Linear H₄³⁺ along a magnetic field of 1.2e9 T

Nuclei of charges 1, 1, 1 and 1 are fixed on the z axis at −0.3, −0.1, 0.1 and 0.3, at distances r₁, r₂, r₃ and r₄ from the electron. In atomic units the nonrelativistic electron has H = ½(p + A)² − 2500 − 1/r₁ − 1/r₂ − 1/r₃ − 1/r₄, with A = 2500(−y, x, 0), so B = 5000, and the lowest Landau level is at 0. In the 3D continuum, enclose E, the lowest level with L_z = −1.

Bounds, including those on constants and percentages, are rounded outwards (lower ones down, upper ones up), as are the least and greatest depths. Gaps and percentages come from the printed numbers.

A share 0.028 of p²/2 holds the united charge's level n = 2 at −2/0.028, and lowers the Landau level by 5000(1 − √0.972) ≈ 70.5, so E ≥ −142.

The Landau level n costs 5000n. Let Vₙ(z) be the attraction's element between levels 0 and n. A unit charge at the origin has V₀ = 50·[(1 − 2ζ²)g + 2ζ]/2, with ζ = 50·|z| and g = √π exp(ζ²) erfc ζ. That peaks at ½√(2500π) ≤ 44.4, where (Vₙ/V₀)² = 1/8, 3/64 and 25/1024 for n = 1, 2, 3, and falls as 1/|z| − 0.0004/|z|³. On n ≥ 1, a computed matrix norm gives 1/r ≤ 0.73n√B, so the attraction uses at most 4·0.73/√5000 ≤ 0.042 of those levels' cost. Completing the square on them puts E between the lowest levels of the 1D wells V₀ (of all the nuclei) and
  W = V₀ + Y/0.958,  Y = Σ Vₙχₙ over all n ≥ 1.
Freezing z gives χₙ = Vₙ/(5000n), and Schur's test allows the smoothed χₙ = (5000n + ½p_z²)⁻¹Vₙ. The table's Y is summed from unrounded Vₙ.
z | axial attraction | V₀ | V₁ | V₂ | frozen Y | smoothed Y
0 | 26.7 | 25.9 | 0.501 | 0.029 | 5.0e-5 | 5.6e-5
0.1 | ∞ | 56.7 | 15.7 | 9.6 | 0.066 | 0.049
0.2 | 25.3 | 24.6 | 0.493 | 0.029 | 4.9e-5 | 5.5e-5
0.3 | ∞ | 53.4 | 15.7 | 9.6 | 0.066 | 0.048
0.3075 | 142 | 49.5 | 12.4 | 6.6 | 0.037 | 0.032
0.315 | 75.4 | 43.3 | 8.23 | 3.6 | 0.015 | 0.016
0.33 | 41.6 | 33.3 | 3.54 | 1.0 | 0.0026 | 0.0033
0.36 | 24.2 | 22.7 | 0.900 | 0.12 | 1.6e-4 | 2.1e-4
0.45 | 12.7 | 12.5 | 0.0865 | 0.0024 | 1.5e-6 | 1.6e-6
0.9 | 4.75 | 4.75 | 0.00230 | 3.6e-6 | 1.1e-9 | 1.1e-9

The nodes of u″ = −q²u, q² = 2(depth + ε), count the levels below ε. Take ε = −35.6 with the frozen W's greatest depth in each step, and ε = −25 with V₀'s least. Start from u′(0) = 0, by symmetry, and carry q and u′/u unrounded.
z | greatest | q | final u′/u | least | q | final u′/u
0 to 0.05 | 31 | 3.03i | 0.457 | 25.8 | 1.26 | −0.0801
0.05 to 0.08 | 43.8 | 4.05 | −0.0374 | 30.9 | 3.44 | −0.436
0.08 to 0.09 | 51.2 | 5.59 | −0.350 | 43.6 | 6.10 | −0.812
0.09 to 0.12 | 56.8 | 6.51 | −1.66 | 43.4 | 6.07 | −1.98
0.12 to 0.14 | 43.5 | 3.97 | −2.04 | 33.3 | 4.07 | −2.41
0.14 to 0.18 | 33.4 | 2.10i | −2.03 | 25.5 | 1.00 | −2.71
0.18 to 0.25 | 28.9 | 3.66i | −1.29 | 24.5 | 1.00i | −3.25
0.25 to 0.29 | 48.2 | 5.02 | −2.44 | 28.7 | 2.72 | −4.08
0.29 to 0.32 | 53.5 | 5.98 | −3.81 | 39.5 | 5.39 | −5.66
0.32 to 0.37 | 39.6 | 2.83 | −5.21 | 20.5 | 3.00i | −7.25
Beyond 0.37 the depths 20.7 and 0 add a node if u′/u < −5.46 and −7.07. With 0 and 1 nodes in z > 0, −35.6 ≤ E ≤ −25.

With fine steps, and χ₁ to χ_N smoothed and used in the trial f(z)(|0⟩ + Σχₙ|n⟩):
N | lower | upper | gap/binding | seconds
0 | −29.8507 | −29.8414 | 0.031% | 0.9
1 | −29.8500 | −29.8467 | 0.011% | 0.9
3 | −29.8498 | −29.8476 | 0.0074% | 0.9
10 | −29.8498 | −29.8478 | 0.0067% | 0.9
40 | −29.8498 | −29.8478 | 0.0067% | 0.9
Relative gaps use the electron's binding energy at the best upper bound, 29.8478, or about 812 eV. The adiabatic approximation, which keeps V₀ alone, has its level between −29.8430 and −29.8414. So the fine steps account for a gap of at most 0.0054%, and that approximation misses between 0.016% and 0.029% of the binding. The binding energy is overstated 4.8 times by the shared kinetic energy.

The adiabatic state has ⟨V₀⟩ ≈ 33.1 and √⟨z²⟩ ≈ 0.201 (uncertified), and rms distance from the axis √(4/5000) ≈ 0.0283.

At spacing R the nuclei repel with (13/3)/R:
R | E from | to | total from | to
0.05 | −52.364 | −52.359 | 34.302 | 34.308
0.1 | −41.873 | −41.869 | 1.460 | 1.465
0.15 | −34.771 | −34.768 | −5.883 | −5.879
0.2 | −29.850 | −29.847 | −8.184 | −8.180
0.3 | −23.577 | −23.575 | −9.133 | −9.130
0.4 | −19.796 | −19.794 | −8.963 | −8.960
0.8 | −13.375 | −13.373 | −7.959 | −7.956
So among equal spacings the total has a local minimum between R = 0.2 and 0.4. A lone H with L_z = −1 has its lowest level between −9.042 and −9.040, so at R = 0.3 the ion lies at least 0.088 below that and distant bare nuclei. The loss of a single nucleus isn't tested.